Relaxation rate of a birth–death process with pairwise autocatalysis

A count n = 0, 1, 2, … rises by one at rate b(n) = 3 + 0.5n(n − 1) (inflow + pairwise autocatalysis) and falls by one at rate d(n) = 0.25n + n(n − 1) (decay + pairwise competition). Bound the generator's gap Δ, with no cut-off on n.

Bounds are rounded outwards (lower ones down, upper ones up), and the constant B in Hardy's inequality is rounded up. Percentages come from the printed bounds.

For any observable f, the differences f(n+1) − f(n) decay under a tridiagonal matrix whose row n is −d(n), a(n) = b(n) + d(n+1), −b(n+1). Constants drop out, so its lowest level is Δ. A positive trial vector with successive ratios v(n) gives Chen's Barta-type bound Δ ≥ inf κ(n), κ = a(n) − d(n)/v(n−1) − b(n+1)v(n).
With v = 1, κ = n + 0.25, and runs 0.25, 1.25, 2.25, 3.25, 4.25, 5.25, …. Its least value is at n = 0, so Δ ≥ 1/4.

From π(n+1)/π(n) = b(n)/d(n+1), the equilibrium π runs 0.023, 0.281, 0.337, 0.200, 0.092, 0.039, 0.016, 0.0066, 0.0027, …, with median 2. Hardy's inequality gives Δ ≥ 1/(4B), where B is the largest product of a tail's probability and the resistance Σ1/(πb) between it and the median. From the unrounded π, the largest on each side are 0.304 × 1.19 for n ≤ 1 and 0.359 × 0.742 for n ≥ 3. So Δ ≥ 1/(4 × 0.362) ≥ 0.690.

To force κ ≥ x, take p(n) = b(n+1)v(n) from the pivots p(n) = a(n) − x − b(n)d(n)/p(n−1):
n | b | d | a | p at x = 2.36, rounded down | at 2.37, up
0 | 3 | 0 | 3.25 | 0.89 | 0.88
1 | 3 | 0.25 | 5.5 | 2.297 | 2.278
2 | 4 | 2.5 | 10.75 | 4.036 | 3.991
3 | 6 | 6.75 | 19 | 6.605 | 6.483
4 | 9 | 13 | 30.25 | 10.17 | 9.833
5 | 13 | 21.25 | 44.5 | 14.97 | 14.04
6 | 18 | 31.5 | 61.75 | 21.51 | 19
7 | 24 | 43.75 | 82 | 30.82 | 24.37
8 | 31 | 58 | 105.25 | 44.55 | 29.11
9 | 39 | 74.25 | 131.5 | – | 29.66
10 | 48 | 92.5 | 160.75 | – | 8.684
11 | 58 | 112.75 | 193 | – | −562.4
As p(8) ≥ b(9), continue with v = 1. Then κ(9 + j) − 2.36 ≥ j + 6.89 ≥ 0, so Δ ≥ 2.36. The pivot −562.4 shows that a finite block has a level at or below 2.37, so Δ ≤ 2.37.

The same two tests, with x optimized:
pivots kept | tail v | Δ ≥ | Δ ≤ | width over the best upper bound | seconds
2 | 1 | 1.14 | 2.96 | 77% | 0.02
5 | 1 | 2.24 | 2.50 | 11% | 0.02
7 | 1 | 2.348 | 2.401 | 2.2% | 0.02
10 | 1 | 2.3667 | 2.3717 | 0.21% | 0.02
12 | 1 | 2.36788 | 2.36890 | 0.043% | 0.02
15 | 1 | 2.36810 | 2.36820 | 0.0042% | 0.03
17 | 1 | 2.36811 | 2.36814 | 0.0013% | 0.02

So 2.36811 ≤ Δ ≤ 2.36814, a width of 0.0013% of the upper bound. Hardy reaches 29% of that bound, and v = 1 reaches 11%. The test function n has ⟨b⟩/Var n ≈ 5.42/1.85, about 1.24 times that bound (uncertified).